Choosing moments to bound the energy of a cuboctahedron in the Hubbard model

The 12 sites have one orbital each, and the 24 bonds are 1–2–3, 4–5, 6–7, 8–9–10, 11–12, 1–3, 1–4, 1–5, 2–6, 2–8, 3–9, 3–10, 4–6, 4–7, 5–10, 5–12, 6–8, 7–11, 7–12, 8–11, 9–11 and 10–12. The Hamiltonian is H = −t Σ hᵢⱼ + U Σ nᵢ↑nᵢ↓, where hᵢⱼ = Σσ (c†ᵢσ cⱼσ + h.c.) hops along a bond. Here t = 1 and U = 2, so energies are in units of t.

E₀ is the lowest energy of this finite lattice model with 11 electrons. Which of nine families of constraints raise a lower bound on it most?

Bounds are rounded outwards (lower ones down, upper ones up, after a tiny safety margin that can shift even round values), and in the table of candidates, shares between 1.5% and 2% are rounded down. Unless stated otherwise, gaps and percentages come from the printed numbers.

The one-electron levels are −4, −2 (three times), 0 (three times) and 2 (five times), so 11 free electrons leave an open shell, with three in the three orbitals at 0, at a total of −20.00. With the interaction, the best determinant found gives E₀ ≤ −15.439, and a Lanczos vector of spin 1/2 over 731,808 determinants gives E₀ ≤ −15.874. Their difference, 0.435, serves as the correlation energy.

A ground state chosen with total Sᶻ = ½ makes the matrix ⟨A†B⟩ positive semidefinite for A, B in any list of operators, and has ⟨A†(Σnᵢ − 11)⟩ = ⟨A†(Sᶻ − ½)⟩ = 0, so the least ⟨H⟩ under these conditions is a lower bound. The first list has 1, cᵢσ, nᵢ, nᵢ↑nᵢ↓, cᵢ↑cᵢ↓, the spins Sᵢ and their adjoints. Averaging over the 48 permutations of the sites that preserve H leaves 43 unknown moments, and the bound is −20.001, which up to rounding is no better than dropping the interaction. No state has the optimal moments found. They make site 1 empty, single and double with probabilities p₀ = 0.083, p₁ = 0.917 and p₂ = 0.000, for which Cauchy–Schwarz limits √(⟨h₁₂⟩² + ⟨h₁₃⟩² + ⟨h₁₄⟩² + ⟨h₁₅⟩²) to √(8p₁)(√p₀ + √p₂) = 0.78, yet they have √(0.833² + 0.833² + 0.833² + 0.833²) = 1.67.

At site 1 the equations of motion are
  [c₁↑, H] = −c₂↑ − c₃↑ − c₄↑ − c₅↑ + 2n₁↓c₁↑,
  [n₁↓c₁↑, H] = 2n₁↓c₁↑ − (n₁↓c₂↑ − S⁻₁c₂↓ + c†₂↓c₁↑c₁↓) − (n₁↓c₃↑ − S⁻₁c₃↓ + c†₃↓c₁↑c₁↓) − (n₁↓c₄↑ − S⁻₁c₄↓ + c†₄↓c₁↑c₁↓) − (n₁↓c₅↑ − S⁻₁c₅↓ + c†₅↓c₁↑c₁↓).
They suggest some of these nine candidates, each taken together with adjoints, spin-rotated images and i ↔ j:
- Hubbard operators: nᵢ↓cᵢ↑ on the 12 sites
- bond hops: c†ᵢσ cⱼσ′ on the 24 bonds
- spin-dressed electrons: Sᶻᵢcⱼ↑ + S⁻ᵢcⱼ↓ on the 24 bonds
- charge-dressed electrons: nᵢcⱼ↑ on the 24 bonds
- electron triples: cᵢ↑cᵢ↓cⱼ↑ on the 24 bonds
- spin-dressed Hubbard operators: Sᶻᵢ(nⱼ↓ − ½)cⱼ↑ + S⁻ᵢ(nⱼ↑ − ½)cⱼ↓ on the 24 bonds
- distant pair dressings: c†ₖ↓cᵢ↑cᵢ↓ on the 36 pairs i, k two bonds apart
- distant pairs: cᵢσ cₖσ′ on the 36 pairs i, k two bonds apart
- two-site density matrices: ρ ⪰ 0 on the 24 bonds

Each round tries every candidate left. The table gives the share of the remaining gap that it closes, and the best is kept. A row ends when its family is kept. We stop after six rounds. Figures for sets whose bounds aren't printed use unrounded values.

candidate | round 1 | round 2 | round 3 | round 4 | round 5 | round 6
Hubbard operators | 77%
bond hops | 45% | 0% | 3%
spin-dressed electrons | 0% | 57%
charge-dressed electrons | 29% | 4% | 2% | 4%
electron triples | 0% | 0% | 0% | 1% | 0% | 0.4%
spin-dressed Hubbard operators | 0% | 7% | 1% | 1% | 1% | 1%
distant pair dressings | 0.2% | 9% | 1.5% | 3% | 6%
distant pairs | 0% | 0% | 3% | 2% | 1.9% | 4%
two-site density matrices | 17% | 0% | 0% | 0% | 0% | 0.1%

round | added | moments | largest block | seconds for the kept set | E₀ ≥ | gap/correlation energy
1 | Hubbard operators | 59 | 8 | 0.09 | −16.840 | 222%
2 | spin-dressed electrons | 164 | 12 | 0.3 | −16.293 | 96%
3 | bond hops | 281 | 20 | 0.7 | −16.281 | 94%
4 | charge-dressed electrons | 441 | 20 | 1.7 | −16.266 | 90%
5 | distant pair dressings | 833 | 30 | 5.2 | −16.244 | 85%
6 | distant pairs | 889 | 30 | 6.4 | −16.229 | 82%

The spin-dressed electrons work together with the Hubbard operators: they raise the bound by under 0.001 in round 1, but by 0.547 in round 2. Once the Hubbard operators are in, the gain from bond hops falls from 1.847 to under 0.001. Leaving one family out of the final set multiplies its gap by 2.2 (Hubbard operators), 2.2 (spin-dressed electrons), 1.02 (bond hops), 1.05 (charge-dressed electrons), 1.08 (distant pair dressings) and 1.04 (distant pairs).

Here are some uncertified moments of the optima found, beside the symmetry-averaged trial state's. Spin correlations are left out where the energy needn't fix them yet.

moment | round 1 | round 2 | round 6 | trial state
⟨n₁↑n₁↓⟩ | 0.114 | 0.132 | 0.136 | 0.150
⟨h₁₂⟩ | 0.816 | 0.811 | 0.812 | 0.812
⟨S₁·S₂⟩ | – | −0.144 | −0.126 | −0.103

With the multipliers checked in interval arithmetic, the families kept give −16.229 ≤ E₀ ≤ −15.874. For other values of U, here is the bracket with the first list and Hubbard operators, and the share of it that one more family closes.

U | −8 | −2 | 1 | 4 | 8 | 16
E₀ ≤ | −48.748 | −25.731 | −17.804 | −12.763 | −9.071 | −6.425
E₀ ≥ | −51.649 | −26.852 | −18.313 | −14.479 | −11.443 | −8.553
bond hops | 0% | 0% | 0% | 0% | 0% | 0%
spin-dressed electrons | 4% | 5% | 59% | 51% | 41% | 32%
charge-dressed electrons | 19% | 9% | 2% | 6% | 6% | 5%
electron triples | 0% | 0% | 0% | 0% | 0% | 0%
spin-dressed Hubbard operators | 4% | 5% | 4% | 12% | 21% | 24%
distant pair dressings | 7% | 12% | 16% | 4% | 1% | 1%
distant pairs | 0% | 0% | 0% | 0% | 0% | 0%
two-site density matrices | 0% | 0% | 0% | 0% | 0% | 0%